3 + 4 unequal charges on the sphere S² with the Coulomb repulsion 1/r

7 classical particles lie on the unit sphere in ℝ³: 3 of kind A with charge q = 1 and 4 of kind B with charge q = 4. A pair at chord distance r has the energy qq′ times 1/r. Enclose the lowest total energy E₀.

Bounds are rounded outwards (lower ones down, upper ones up). Unless stated otherwise, gaps come from the printed bounds.

With t = x·y = 1 − r²/2, two unit charges have f(t) = 1/(2 − 2t)^(1/2). The zonal polynomials of S² are P₁ = t, P₂ = (3t² − 1)/2, P₃ = (5t³ − 3t)/2, P₄ = (35t⁴ − 30t² + 3)/8, … By the addition theorem, Σ_ij z_i z_j P_k(t_ij) ≥ 0 for any weights z.

First take z = q. Then any h = Σ c_k P_k ≤ f with c₁, c₂, … ≥ 0 gives E₀ ≥ [361c₀ − 67h(1)]/2, as Σq = 19 and Σq² = 67. That is the Delsarte–Yudin problem for M = 361/67 ≈ 5.388 equal particles. If their low multipoles vanished, a particle's partners would have Σ t^j = M⟨t^j⟩ − 1, with the uniform average ⟨t^j⟩, that is −1, 0.796, −1, … The best h of degree m touches f at the nodes t of their Gauss or Radau rule, with weights w, and proves 33.5 Σ w f. The table uses the unrounded t and w.
m | t (w) | f(t) | lower bound
1 | −0.228 (4.39) | 0.6381 | 93.80
2 | −1 (0.78), −0.060 (3.61) | 0.5000, 0.6867 | 96.05

A single h touches f at the same t for all pairs, whatever their charges. Instead give pairs of the kinds a and b their own h_ab = c_ab + Σ G_k[a, b] P_k ≤ f. If the matrices G_k are positive semidefinite, each multipole term T_k = ½ Σ_ij q_i q_j G_k[a_i, a_j] P_k(t_ij) is nonnegative, and E is a constant plus Σ_pairs qq′(f − h_ab) + Σ T_k. A certificate of degree 3, checked in interval arithmetic, is
h_AA = 0.82231 + 0.582 P₁ + 0.3752 P₂ + 0.1947 P₃
h_AB = 0.79446 + 0.4373 P₁ + 0.1825 P₂ + 0.0397 P₃
h_BB = 0.74789 + 0.3286 P₁ + 0.0888 P₂ + 0.0081 P₃
The G_k pass an exact positivity test, with determinants 1.4×10⁻⁵, 1.2×10⁻⁵, 9.8×10⁻⁷. The constant is qq′c_ab for each pair, less ½q² Σ_k G_k[a, a] for each particle:
E₀ ≥ 3 × 0.82231 + 48 × 0.79446 + 96 × 0.74789 − 1.5 × 1.1519 − 32 × 0.4255 = 97.0546.

Semidefinite programs give the best certificates. The middle columns are the dual optimum's nearest shell with at least 0.05 partners, as t (partners), and are uncertified.
degree | A around A | A around B | B around B | lower bound | seconds
1 | 0.081 (2) | −0.094 (3) | −0.303 (3) | 94.13 | 0.05
2 | 0.432 (2) | 0.165 (2.19) | −0.216 (2.73) | 96.772 | 0.07
3 | 0.632 (0.41) | 0.218 (2.4) | −0.24 (2.66) | 97.061 | 0.1
4 | 0.604 (0.34) | 0.22 (2.42) | −0.231 (2.6) | 97.084 | 0.1
7 | 0.594 (0.28) | 0.229 (2.4) | −0.219 (2.48) | 97.1309 | 0.2
14 | 0.594 (0.28) | 0.229 (2.4) | −0.219 (2.48) | 97.1310 | 0.4

The best of 800 numerical descents (point group C2v) has its nearest pairs in these ranges (up to four in a row).
pairs | t (partners) | energy of all such pairs
A around A | 0.58 (1.33), −0.32 (0.67) | 2.8091
A around B | 0.28 to 0.24 (1), 0.16 (1), −0.65 (0.5), −1 (0.5) | 33.9262
B around B | −0.17 to −0.18 (2.5), −0.85 (0.5) | 60.4800
So 97.1310 ≤ E₀ ≤ 97.2153. Relative to the correlation energy (the 49.78 saved over random positions), the gap is 2.3% with a single h of degree 2, and with matrices 6.2% at degree 1, 0.89% at 2, 0.31% at 3, 0.26% at 4, 0.17% at 7 and 0.17% at 14.

From unrounded values, the last gap comes from T₅ (30%), T₁ (16%), T₄ (15%), f − h on AB pairs (15%) and other terms, each no larger (24% in all). In the degree-14 certificate, the top eigenvectors of G₁, G₂, …, times the charges, weight a B 2.96, 1.91, 0.74, −0.5, −1.76 times as much as an A, against the charge ratio 4.